Weighted clusters for the SU(5) Heisenberg model on the triangular kagome lattice, J = (0.4, 1)

SU(5) spins, each with five colours, sit on the infinite triangular kagome lattice (a kagome lattice with a small triangle set into each triangle). Its 2D cell has nine sites (A1 to A3, B1 to B6), and B5(0,−1) is B5 shifted by (0,−1) cells. Each cell's 18 bonds form two symmetry classes:
class 1, J₁ = 0.4: A1–B1, A1–B3, A1–B5(0,−1), A1–B6(0,−1), A2–B1, A2–B2, A2–B4, A2–B5, A3–B2, A3–B3, A3–B4(−1,0), A3–B6(−1,0) (making a connected net)
class 2, J₂ = 1: B1–B2, B1–B3, B2–B3, B4–B5, B4–B6, B5–B6 (making triangles)
H = Σ J Pᵢⱼ counts each bond once. Pᵢⱼ swaps two sites' colours. Bound the ground-state energy per site, e.

Bounds are rounded outwards (lower ones down, upper ones up), and a tiny safety margin can shift even round values. Unless stated otherwise, gaps and percentages come from the printed numbers.

Let p₁, p₂ be the means of ⟨P⟩ over each class. Then e = (8/15)p₁ + (2/3)p₂. The contents of Young diagrams with at most five rows show p₁ ≥ −1 on a bond and p₂ ≥ −1 on a bond. Multiplying by 8/15 and 2/3 and summing gives e ≥ −1.2000.

Any state bounds e from above. These repeat a unit along the given cell vectors, perhaps with commuting or disjoint gates on top, so that interval arithmetic can evaluate them on the infinite lattice.
optimized unit | repeated by | e ≤
nine unentangled spins | (1,0) (0,1) | 10⁻⁶
four 5-site, one 4-site and one 3-site cluster | (1,1) (1,−2) | −0.8833
four 5-site, one 4-site and one 3-site cluster joined by nine 2-site gates | (1,1) (1,−2) | −0.8890

For Anderson's cluster bound, spread one cell's total couplings, 4.8 for p₁ and 6 for p₂, over the matching terms in a cluster, to make an operator W. Averaged over its symmetry copies, ⟨W⟩ = 9e in the ground state, so e ≥ λ/9 for its lowest eigenvalue λ. The weights can be tuned, and other terms added with weights that cancel over equivalent places, since neither changes that average. These are four of 28 clusters tried with tuned weights, each the best trade-off of bound and simplicity in its size range, except III, picked as a weaker contrast:
I, a triangle: A2, B1, B2
II, a class-1 bond with four of its five neighbours and one further site: A1, B1, B3, B2, A2, B6(0,−1), A3
III, A1 with its four neighbours and two further sites: A1, B1, B3, B5(0,−1), B6(0,−1), B2, B4(0,−1)
IV, B1 with its four neighbours and four further sites: B1, B2, B3, A3, B4(−1,0), B6(−1,0), B5(−1,0), A1, A2

The table has certified lower bounds on e, with the number of free weights in brackets. The gap is from a row's best bound to the best trial state's energy, relative to 1.1290, that state's depth below the infinite-temperature energy 0.24.
cluster | sites | bonds by class | equal weights | tuned weights | added pair terms | added three-site terms | gap | seconds
I | 3 | 2+1 | −1.2001 | none free | none free | not run | 28% | <0.1
II | 7 | 7+3 | −1.0447 | −1.0185 (8) | −1.0185 (12) | −1.0183 (26) | 11% | 0.6
III | 7 | 4+6 | −1.0431 | −1.0337 (1) | none free | none free | 13% | 0.4
IV | 9 | 8+6 | −1.0605 | −0.9957 (6) | −0.9925 (10) | not run | 9.2% | 2
On IV, tuned weights close 38% of the gap from −1.0605 and added pair terms 1.9%.

Number the sites of IV from 1 to 9. Each row's terms share its weight evenly.
for | terms | equal weight | mean in a ground state of that W | tuned weight
p₁ | 1–8, 1–9 | 1.2 | −0.991 | −0.261
p₁ | 2–4, 3–4 | 1.2 | −0.149 | 2.113
p₁ | 2–9, 3–8 | 1.2 | −0.931 | 1.544
p₁ | 4–5, 4–6 | 1.2 | −0.931 | 1.404
p₂ | 1–2, 1–3 | 2 | −0.972 | 1.4
p₂ | 2–3 | 1 | −1.000 | 1.795
p₂ | 5–6 | 1 | −1.000 | −0.877
p₂ | 5–7, 6–7 | 2 | −0.999 | 3.682
Equal weights let p₁ be −0.991 on 1–8 but −0.149 on the equivalent 2–4. Tuning gives these two terms the weights −0.13 and 1.1, and both means become −0.624 in a mixture of the tuned W's lowest states. For the Young diagrams [4,2,1,1,1], [2,2,2,2,1], [3,2,2,1,1], [3,3,1,1,1], [5,1,1,1,1], W's lowest levels are −8.9611, −8.9609, −8.9608, −8.8921, −8.3954, and no other sector goes below the least of them. With these rounded weights, interval Cholesky factorization proves W ≥ −8.9612, so e ≥ −0.9957.

That optimum still tells apart operators that the lattice makes equivalent. Added terms equalize the sets (a) and (b) in turn, each the best of up to four tried, using three of the four further free weights.
set | added terms | mean just before its turn | weight
(a) | P on 4–8, 4–9 | 0.363 | 0.049
(a) | P on 8–9 | −0.781 | −0.049
(b) | P on 1–4 | −0.493 | 0.337
(b) | P on 2–8, 3–9 | −0.499 | −0.64
(b) | P on 4–7 | −0.488 | 0.303
The eight earlier weights are now 0.381, 1.556, 1.674, 1.189, 1.158, 4.439, −0.146, 0.549. With this rounding, W ≥ −8.9324, so e ≥ −0.9925, a gain of 0.0032. With unrounded weights, the two steps bring 88% and 12% of the gain.

So −0.9925 ≤ e ≤ −0.8890, which is 0.8890 to 0.9925 below the unentangled state's 0.
uncertified mean | optimum of cluster IV | best trial state | difference × coefficient in e
p₁ | −0.6298 | −0.4257 | 0.1089
p₂ | −0.9849 | −0.9929 | −0.0053
The last column adds up to 0.1036, which differs from cluster IV's gap of 0.1035 owing to rounding.

Retuning cluster II, without added terms, at other values of J₁ gives these bounds, beside its uncertified means:
J₁ | e ≥ | p₁ | p₂
−0.2 | −0.7640 | 0.39 | −0.99
0 | −0.6667 | −0.03 | −1.00
0.2 | −0.8405 | −0.66 | −1.00
0.6 | −1.2004 | −0.69 | −0.97
0.8 | −1.3858 | −0.70 | −0.96
1.2 | −1.7651 | −0.72 | −0.92
Used as a trial state at another J₁, the original ground state has energy e + ((4/3)p₁)(J₁ − 0.4), which can't be below that row's bound. Since e ≤ −0.8890, J₁ = 1.2 gives p₁ ≥ (−1.7651 + 0.8890)/(16/15) ≥ −0.822 and J₁ = 0 gives p₁ ≤ (−0.6667 + 0.8890)/(−8/15) ≤ −0.416.